An organic radical with 14 nuclei, in a field

An electron spin 1/2 has H = 400 Sᶻ + Σ A S·I (model values, MHz) with 4 × ²H (I = 1, A = 30), 6 × ¹H (I = 1/2, A = 6) and 4 × ¹⁹F (I = 1/2, A = −24). Bound the lowest energy E at M = Sᶻ + Σ Iᶻ = −13/2, 1/2 and 13/2.

Bounds are rounded outwards (lower ones down, upper ones up), and the pieces' minima and the coefficients in Hψ/ψ are rounded down. Gains and percentages come from the printed bounds.

A star of bonds has no sign problem, so by Perron–Frobenius each group's total spin K is maximal in the lowest state, K = (4, 3, 2). Give each a piece A S·K + βSᶻ − μm, with m = Sᶻ + Kᶻ. These sum to H − μM if Σβ = 400 + 2μ, and then E ≥ μM + the sum of their minima. Their lower Breit–Rabi levels are −A/4 − μm − ½√(A²(K+½)² + 2Aβm + β²), or AK/2 ± β/2 − μm in the stretched states m = ±(K+½). With μ = 0, β = (339, 61, 0) gives E ≥ −233.518 − 40.205 − 24.000 = −297.723 at every M.

Barta's bound is E ≥ min Hψ/ψ for any ψ > 0, with the off-diagonal elements made negative. View a group as 2K qubits with n up, and take ψ = Π zⁿ. To the diagonal energy, flip-flops add −Σ|A|z(2K − n)/2 with the electron up, and −Σ|A|n/(2z) with it down.

M = −13/2. The basis state Sᶻ = −1/2, Kᶻ = (−1, −3, −2) gives E ≤ −(400 − 30×1 − 6×3 + 24×2)/2 = −200. With μ = −16.6 the minima are:
  A = 30, β = 405.9, at m = −3/2: −7.5 − 24.9 − ½√(135² − 36531 + 405.9²) ≥ −223.744
  A = 6, β = 5.4, at m = −7/2 (stretched): 9 − 2.7 − 58.1 ≥ −51.800
  A = −24, β = −44.5, at m = −3/2: 6 − 24.9 − ½√(60² − 3204 + 44.5²) ≥ −43.274
So E ≥ −223.744 − 51.800 − 43.274 + 107.9 = −210.918. With z = (2.79, 0.173, 0.371), Hψ/ψ is at least:
  electron up, Σn = 2: −200.722 + 56.85n₁ + 3.519n₂ − 7.548n₃, least at (0, 0, 2): −215.818
  electron down, Σn = 3: −155 − 20.377n₁ − 20.342n₂ − 20.346n₃, least at (3, 0, 0): −216.131
So E ≥ −216.131 by Barta. Diagonalizing 16 states certifies [−210.8830, −210.8829], with ⟨Kᶻ⟩ ≈ (−1.06, −2.99, −1.98).

M = 1/2. The basis state Sᶻ = −1/2, Kᶻ = (4, −1, −2) gives E ≤ −(400 + 30×4 − 6×1 + 24×2)/2 = −281. With μ = −3.3 the minima are:
  A = 30, β = 307, at m = 7/2: −7.5 + 11.55 − ½√(135² + 64470 + 307²) ≥ −206.274
  A = 6, β = 100, at m = −3/2: −1.5 − 4.95 − ½√(21² − 1800 + 100²) ≥ −52.929
  A = −24, β = −13.6, at m = −5/2 (stretched): −24 + 6.8 − 8.25 ≥ −25.450
So E ≥ −206.274 − 52.929 − 25.450 − 1.65 = −286.303. With z = (3.5, 5, 1), Hψ/ψ is at least:
  electron up, Σn = 9: −403 + 67.5n₁ + 18n₂, least at (0, 5, 4): −313
  electron down, Σn = 10: −155 − 19.286n₁ − 3.6n₂, least at (8, 2, 0): −316.488
So E ≥ −316.488 by Barta. Diagonalizing 65 states certifies [−284.6681, −284.6680], with ⟨Kᶻ⟩ ≈ (3.98, −0.99, −1.99).

M = 13/2. The basis state Sᶻ = −1/2, Kᶻ = (4, 3, 0) gives E ≤ −(400 + 30×4 + 6×3)/2 = −269. With μ = 11 the minima are:
  A = 30, β = 191, at m = 7/2: −7.5 − 38.5 − ½√(135² + 40110 + 191²) ≥ −199.962
  A = 6, β = 37, at m = 5/2: −1.5 − 27.5 − ½√(21² + 1110 + 37²) ≥ −56.019
  A = −24, β = 194, at m = −1/2: 6 + 5.5 − ½√(60² + 4656 + 194²) ≥ −95.613
So E ≥ −199.962 − 56.019 − 95.613 + 71.5 = −280.094. With z = (10.7, 57.6, 15.6), Hψ/ψ is at least:
  electron up, Σn = 15: −2914.6 + 175.5n₁ + 175.8n₂ + 175.2n₃, least at (8, 3, 4): −282.4
  electron down, Σn = 16: −155 − 16.402n₁ − 3.053n₂ + 11.23n₃, least at (8, 6, 2): −282.074
So E ≥ −282.4 by Barta. Diagonalizing 16 states certifies [−274.3081, −274.3080], with ⟨Kᶻ⟩ ≈ (3.98, 3.00, 0.01).

Each bound's distance from the upper end of E's enclosure, relative to that end's gain below the basis state. The last two bounds optimize a log ψ that is quadratic in the n's:
M | gain | pieces | Barta | quadratic, lower | quadratic, upper
−13/2 | 10.8829 | 0.32% | 48% | −210.8830 (<0.01%) | −210.8829 (<0.01%)
1/2 | 3.668 | 45% | 868% | −285.72 (29%) | −284.6658 (0.060%)
13/2 | 5.308 | 109% | 152% | −274.82 (9.6%) | −274.3068 (0.023%)